Weighted clusters for the spin-1/2 XXZ model on a bond-depleted checkerboard lattice, J = (1, 1, 0.8), Δ = 0.5

Spins 1/2 sit on an infinite checkerboard lattice with 1/6 of its bonds removed. Its 2D cell has eight sites (A1 to A8), and A7(−1,−1) is A7 shifted by (−1,−1) cells. Each cell's 20 bonds form three symmetry classes:
class 1, J₁ = 1: A1–A2, A1–A3, A2–A6, A3–A6, A4–A7(−1,−1), A4–A8, A5–A7, A5–A8(1,1) (making squares)
class 2, J₂ = 1: A1–A4, A2–A7(0,−1), A3–A8(0,1), A5–A6 (making dimers)
class 3, J₃ = 0.8: A1–A8, A1–A8(0,1), A2–A4, A2–A4(1,0), A3–A5, A3–A5(−1,0), A6–A7, A6–A7(0,−1) (making chains)
H = Σ J (SˣᵢSˣⱼ + SʸᵢSʸⱼ + Δ SᶻᵢSᶻⱼ) counts each bond once, with Δ = 0.5 and ħ = 1. Bound the ground-state energy per site, e.

Bounds are rounded outwards (lower ones down, upper ones up). Gaps and percentages come from the printed numbers.

Let t₁, t₂, t₃ be the means of ⟨SˣSˣ + SʸSʸ⟩ over each class and z₁, z₂, z₃ those of ⟨SᶻSᶻ⟩ over each class. Then e = t₁ + 0.5 t₂ + 0.8 t₃ + 0.5 z₁ + 0.25 z₂ + 0.4 z₃. One bond splits by its total Sᶻ, with levels −0.625, 0.375, 0.125 in classes 1 and 2; −0.5, 0.3, 0.1 in class 3. Term by term, e ≥ −(3/2) × 0.625 − 0.5 = −1.4375.

Any state bounds e from above. These repeat a unit along the given cell vectors, perhaps with commuting or disjoint gates on top, so that interval arithmetic can evaluate them on the infinite lattice.
optimized unit | repeated by | e ≤
eight unentangled spins | (1,0) (0,1) | −0.325 + 10⁻⁶
eight spins with 20 commuting gates exp(−iθSᶻSᶻ), one a bond, in local axes | (1,0) (0,1) | −0.4211
one 16-site cluster | (1,1) (1,−1) | −0.4215
one 16-site cluster joined by two 4-site and one 3-site gate | (1,1) (1,−1) | −0.4408

For Anderson's cluster bound, spread one cell's total couplings, 8 for t₁, 4 for t₂, 6.4 for t₃, 4 for z₁, 2 for z₂ and 3.2 for z₃, over the matching terms in a cluster, to make an operator W. Averaged over its symmetry copies, ⟨W⟩ = 8e in the ground state, so e ≥ λ/8 for its lowest eigenvalue λ. The weights can be tuned, and other terms added with weights that cancel over equivalent places, since neither changes that average. These are six of 50 clusters tried with tuned weights, each the best trade-off of bound and simplicity in its size range, except V, picked as a weaker contrast:
I, A1 with four of its five neighbours: A1, A3, A8(0,1), A2, A8
II, A1 with its five neighbours and one further site: A1, A2, A4, A8, A3, A8(0,1), A6
III, A1 with its five neighbours and three further sites: A1, A2, A4, A8, A3, A8(0,1), A5(−1,0), A6, A5
IV, a class-1 square with its eight neighbours: A1, A2, A6, A3, A4, A5, A7(0,−1), A8(0,1), A7, A8, A4(1,0), A5(−1,0)
V, a hexagon with six of its ten neighbours: A1, A2, A7(0,−1), A5(0,−1), A3(0,−1), A8, A4, A6(0,−1), A6, A4(1,0), A1(0,−1), A5(−1,−1)
VI, a class-1 square with its eight neighbours and two further sites: A1, A2, A6, A3, A4, A5, A7(0,−1), A4(1,0), A7, A8, A8(0,1), A5(−1,0), A1(1,0), A8(1,0)

The table has certified lower bounds on e, with the number of free weights in brackets. The gap is from a row's best bound to the best trial state's energy, relative to that energy's magnitude, 0.4408.
cluster | sites | bonds by class | equal weights | tuned weights | added pair terms | added four-site terms | gap | seconds
I | 5 | 2+1+2 | −0.6980 | −0.5189 (4) | none free | none free | 18% | 0.1
II | 7 | 5+2+3 | −0.5821 | −0.4870 (14) | −0.4859 (20) | −0.4834 (67) | 9.7% | 0.5
III | 9 | 6+3+5 | −0.5456 | −0.4800 (22) | −0.4773 (42) | not run | 8.3% | 1
IV | 12 | 8+4+8 | −0.5517 | −0.4702 (4) | none free | not run | 6.7% | 1
V | 12 | 8+4+8 | −0.4936 | −0.4810 (6) | −0.4758 (8) | not run | 7.9% | 0.9
VI | 14 | 9+5+9 | −0.5512 | −0.4680 (40) | not run | not run | 6.2% | 27
On VI, tuned weights close 75% of the gap from −0.5512.

Number the sites of IV from 1 to 12. Each row's terms share its weight evenly.
for | terms | equal weight | mean in a ground state of that W | tuned weight
t₁ | 1–2, 1–4, 2–3, 3–4 | 4 | −0.307 | 7.57
t₁ | 5–10, 6–9, 7–11, 8–12 | 4 | −0.467 | 0.43
t₂ | 1–5, 2–7, 3–6, 4–8 | 4 | 0.093 | 4
t₃ | 1–8, 2–5, 3–7, 4–6 | 3.2 | −0.160 | 4.55
t₃ | 1–10, 2–11, 3–9, 4–12 | 3.2 | −0.117 | 1.85
z₁ | 1–2, 1–4, 2–3, 3–4 | 2 | −0.122 | 3.67
z₁ | 5–10, 6–9, 7–11, 8–12 | 2 | −0.227 | 0.33
z₂ | 1–5, 2–7, 3–6, 4–8 | 2 | 0.026 | 2
z₃ | 1–8, 2–5, 3–7, 4–6 | 1.6 | −0.059 | 0.59
z₃ | 1–10, 2–11, 3–9, 4–12 | 1.6 | −0.039 | 2.61
Equal weights let t₁ be −0.467 on 5–10 but −0.307 on the equivalent 1–2. Tuning gives these two terms the weights 0.11 and 1.9, and both means become −0.293 in a mixture of the tuned W's lowest states. For total Sᶻ = 0, 1, 2, 3, 4, W's lowest levels are −3.7615, −3.7451, −3.7012, −3.5422, −3.2415, and no other sector goes below the least of them. With these rounded weights, interval Cholesky factorization proves W ≥ −3.7616, so e ≥ −0.4702.

The best lower bound is the table's entry for VI with tuned weights, whose certificate isn't printed. So −0.4680 ≤ e ≤ −0.4408, which is 0.1158 to 0.1430 below the unentangled state's −0.325. Diagonalizing 16 sites with periods (1,1) (1,−1) gives an uncertified −0.4616.
uncertified mean | optimum of cluster VI | best trial state | difference × coefficient in e
t₁ | −0.2897 | −0.3158 | −0.0261
t₂ | 0.1077 | 0.1072 | −0.0003
t₃ | −0.1966 | −0.1410 | 0.0445
z₁ | −0.1096 | −0.1143 | −0.0024
z₂ | 0.0177 | 0.0152 | −0.0006
z₃ | −0.0610 | −0.0312 | 0.0119
The last column adds up to 0.0270, which differs from cluster VI's gap of 0.0272 owing to rounding.

Retuning cluster IV, without added terms, at other values of Δ gives these bounds, beside some of its uncertified means:
Δ | e ≥ | z₁ | z₂ | z₃
−0.1 | −0.3959 | −0.08 | 0.03 | −0.04
0.1 | −0.4172 | −0.09 | 0.02 | −0.05
0.3 | −0.4418 | −0.10 | 0.02 | −0.05
0.7 | −0.5020 | −0.12 | 0.02 | −0.07
0.9 | −0.5365 | −0.13 | 0.02 | −0.07
1.3 | −0.6130 | −0.15 | 0.05 | −0.10
Used as a trial state at another Δ, the original ground state has energy e + (z₁ + 0.5 z₂ + 0.8 z₃)(Δ − 0.5), which can't be below that row's bound. Since e ≤ −0.4408, Δ = 1.3 gives z₁ + 0.5 z₂ + 0.8 z₃ ≥ (−0.6130 + 0.4408)/0.8 ≥ −0.216 and Δ = −0.1 gives z₁ + 0.5 z₂ + 0.8 z₃ ≤ (−0.3959 + 0.4408)/(−0.6) ≤ −0.074.